A pentomino in the magnetic field B = 4

■ · ·
■ · ·
■ ■ ■

These unit squares have the origin at the picture's lower left corner. Bound the lowest eigenvalue λ₁ of the continuum (−i∇ − A)², with curl A = B and hard walls.

Bounds, including that on |A|, are rounded outwards (lower ones down, upper ones up). Percentages come from the printed bounds.

The flux is 4×5/2π = 3.18 quanta. Take A = B(−0.1x − 0.5y + 0.7, 0.5x + 0.1y − 0.7).

hull corner | A/B | squared
(0, 0) | (0.7, −0.7) | 0.98
(3, 0) | (0.4, 0.8) | 0.8
(3, 1) | (−0.1, 0.9) | 0.82
(1, 3) | (−0.9, 0.1) | 0.82
(0, 3) | (−0.8, −0.4) | 0.8

So |A| ≤ 0.99B, and by the triangle inequality no √λₙ moves faster than 0.99 per unit of B. If the bound so carried for level n exceeds Ritz value n − 1, Lehmann–Goerisch restores tight lower bounds below n. Each step thus spends at least one level. At B = 0, where Lehmann–Goerisch starts the chain from Liu's bound on a higher level, 9.2314 ≤ λ₁ ≤ 9.2322. Each row carries one bound to the next field, checks it against the Ritz value below it, and encloses λ₁ there.

at the old B | new B | carried bound | Ritz | λ₁
λ₂₅ ≥ 87.20 | 0.26 | (√87.20 − 0.2574)² ≥ 82.45 | λ₂₄ ≤ 79.32 | 9.233 to 9.235
λ₂₂ ≥ 76.62 | 0.28 | (√76.62 − 0.0198)² ≥ 76.27 | λ₂₁ ≤ 71.79 | 9.233 to 9.235
λ₂₁ ≥ 71.11 | 0.52 | (√71.11 − 0.2376)² ≥ 67.15 | λ₂₀ ≤ 64.87 | 9.240 to 9.242
λ₂₀ ≥ 64.29 | 0.54 | (√64.29 − 0.0198)² ≥ 63.97 | λ₁₉ ≤ 63.26 | 9.241 to 9.243
λ₁₈ ≥ 62.17 | 0.76 | (√62.17 − 0.2178)² ≥ 58.78 | λ₁₇ ≤ 57.61 | 9.251 to 9.253
λ₁₇ ≥ 57.15 | 0.92 | (√57.15 − 0.1584)² ≥ 54.78 | λ₁₆ ≤ 53.75 | 9.260 to 9.262
λ₁₆ ≥ 53.32 | 1.14 | (√53.32 − 0.2178)² ≥ 50.18 | λ₁₅ ≤ 49.56 | 9.275 to 9.277
λ₁₄ ≥ 48.90 | 1.28 | (√48.90 − 0.1386)² ≥ 46.98 | λ₁₃ ≤ 46.72 | 9.287 to 9.289
λ₁₃ ≥ 46.31 | 1.4 | (√46.31 − 0.1188)² ≥ 44.70 | λ₁₂ ≤ 44.30 | 9.298 to 9.300
λ₁₂ ≥ 43.94 | 1.56 | (√43.94 − 0.1584)² ≥ 41.86 | λ₁₁ ≤ 41.69 | 9.314 to 9.316
λ₁₀ ≥ 41.06 | 1.96 | (√41.06 − 0.396)² ≥ 36.14 | λ₉ ≤ 35.93 | 9.362 to 9.364
λ₈ ≥ 35.30 | 2.58 | (√35.30 − 0.6138)² ≥ 28.38 | λ₇ ≤ 28.14 | 9.458 to 9.461
λ₇ ≥ 28.00 | 2.86 | (√28.00 − 0.2772)² ≥ 25.14 | λ₆ ≤ 24.95 | 9.510 to 9.512
λ₆ ≥ 24.85 | 3.4 | (√24.85 − 0.5346)² ≥ 19.80 | λ₅ ≤ 19.70 | 9.625 to 9.627
λ₅ ≥ 19.63 | 3.7 | (√19.63 − 0.297)² ≥ 17.08 | λ₄ ≤ 16.91 | 9.697 to 9.699
λ₄ ≥ 16.87 | 4 | (√16.87 − 0.297)² ≥ 14.51 | λ₃ ≤ 13.43 | 9.7744 to 9.7770

After 16 steps with 731 quintic functions (9.1 s), 9.7744 ≤ λ₁ ≤ 9.7770, a width of 0.48% of the magnetic shift, which is about 9.7770 − 9.2314 = 0.5456. Also 12.04 ≤ λ₂ ≤ 12.05 and 13.42 ≤ λ₃ ≤ 13.43. The Landau bound λ₁ ≥ B reaches 41% of λ₁, and the diamagnetic bound, which is the field-free 9.2314, reaches 94%. Uncertified, the field-free state has the position covariance C ≈ [0.197, −0.081; −0.081, 0.197], so its shift B² det C/tr C ≈ 1.31 in the best linear gauge is 2.40 times the true one.